The magnetization curve of the spin-3/2 Heisenberg bond-alternating chain

Each cell n ∈ ℤ has spins aₙ and bₙ of length 3/2 (ħ = 1), and

H = H₀ − h Sᶻ_total, with H₀ = Σₙ [aₙ·bₙ + 2 bₙ·aₙ₊₁].

Bound M, the ground state's Sᶻ per cell, for h ≥ 0.

Bounds on energies, M and h are rounded outwards (lower ones down, upper ones up). Widths come from the printed bounds.

Let e(h) be the ground-state energy per cell. At h = 5.25, the translates of

K = 0.5 a₁·b₁ + 0.5 a₂·b₂ + 2 b₁·a₂ − 0.75 aᶻ₁ − 4.5 aᶻ₂ − 4.5 bᶻ₁ − 0.75 bᶻ₂

add up to H. The lowest sectors of K begin at −12.033 for total Sᶻ = 1 (40 states), −12.364 for 2 (31), −12.4984 for 3 (20) and −12.353 for 4 (10). So e(5.25) ≥ −12.499.

Below, L ≤ e comes in the same way from clusters of up to six spins, with optimized weights. These are separate certificates, which are not printed, and L(5.25) = −12.309 improves on the bound from K. A matrix-product state with ⟨H₀⟩ ≤ ε and magnetization m (both rounded safely) gives e ≤ U = ε − hm, rounded up. Reversing all spins shows that M ≥ 0 for h > 0. A ground state at h is a trial state at h′, so (h′ − h)M ≤ U(h) − L(h′), and the best h′ on each side gives the last column. A cluster certificate proves M = 3 for h > 9.001.

h | ε | m | U | L | proved M
0 | −8.7271 | 0 | −8.7271 | −8.908 | within ±0.24
0.75 | −8.6697 | 0.1132 | −8.7546 | −8.922 | 0 to 0.41
1.5 | −8.4512 | 0.3059 | −8.91 | −9.08 | 0.001 to 0.60
2.25 | −8.0464 | 0.5211 | −9.2188 | −9.359 | 0.19 to 0.83
3 | −7.4398 | 0.7519 | −9.6955 | −9.84 | 0.44 to 1.07
3.75 | −6.629 | 0.9921 | −10.3493 | −10.492 | 0.67 to 1.28
4.5 | −5.6188 | 1.2369 | −11.1848 | −11.303 | 0.92 to 1.50
5.25 | −4.4011 | 1.4866 | −12.2057 | −12.309 | 1.20 to 1.76
6 | −2.9558 | 1.7434 | −13.4162 | −13.525 | 1.47 to 2.01
6.75 | −1.3226 | 2 | −14.8226 | −14.921 | 1.73 to 2.23
7.5 | 0.5508 | 2.2624 | −16.4172 | −16.492 | 1.99 to 2.46
8.25 | 2.7394 | 2.5402 | −18.2172 | −18.261 | 2.30 to 2.72
9 | 6.74999 | 2.99999 | −20.24992 | −20.25001 | 2.65 to 3
9.75 | 6.75 | 3 | −22.5 | −22.5 | 3

The trial magnetization rises at every step of this grid until it saturates.

At h = 4.5, the rows 3.75 and 5.25 give (−10.492 + 11.1848)/0.75 ≤ M ≤ (−11.1848 + 12.309)/0.75. That interval depends on the cluster (a run of sites in the order a₁, b₁, a₂, …) as follows. The row a₁…b₂ beats the −12.499 of K on the same cluster, because K has simple weights in place of the optimal ones.

best of up to three clusters of each length, by the sum of both L | L(3.75) | L(5.25) | M(4.5) | width, as a part of saturation | time
a₁b₁a₂ | −11.06 | −12.741 | 0.16 to 2.08 | 64% | 0.06 s
a₁…b₂ | −10.691 | −12.49 | 0.65 to 1.75 | 37% | 0.1 s
a₁…a₃ | −10.558 | −12.379 | 0.83 to 1.60 | 26% | 0.7 s
first table (up to 6 spins) | −10.492 | −12.309 | 0.92 to 1.50 | 19% | 1 s

The rounded table can't prove an exactly flat plateau, but it limits how wide one can be. A state of magnetization M has ⟨H₀⟩ ≥ L + hM for every row of the first table. To be a ground state it must lie at or below every trial energy, which is possible only between the fields listed here for chosen values of M.

M | ⟨H₀⟩ ≥ | lowest h | highest h
0 | −8.908 | 0 | (−8.4512 + 8.908)/0.3059 ≤ 1.50
1 | −6.742 | (−6.742 + 7.4398)/(1 − 0.7519) ≥ 2.81 | (−5.6188 + 6.742)/(1.2369 − 1) ≤ 4.75
2 | −1.421 | (−1.421 + 2.9558)/(2 − 1.7434) ≥ 5.98 | (0.5508 + 1.421)/(2.2624 − 2) ≤ 7.52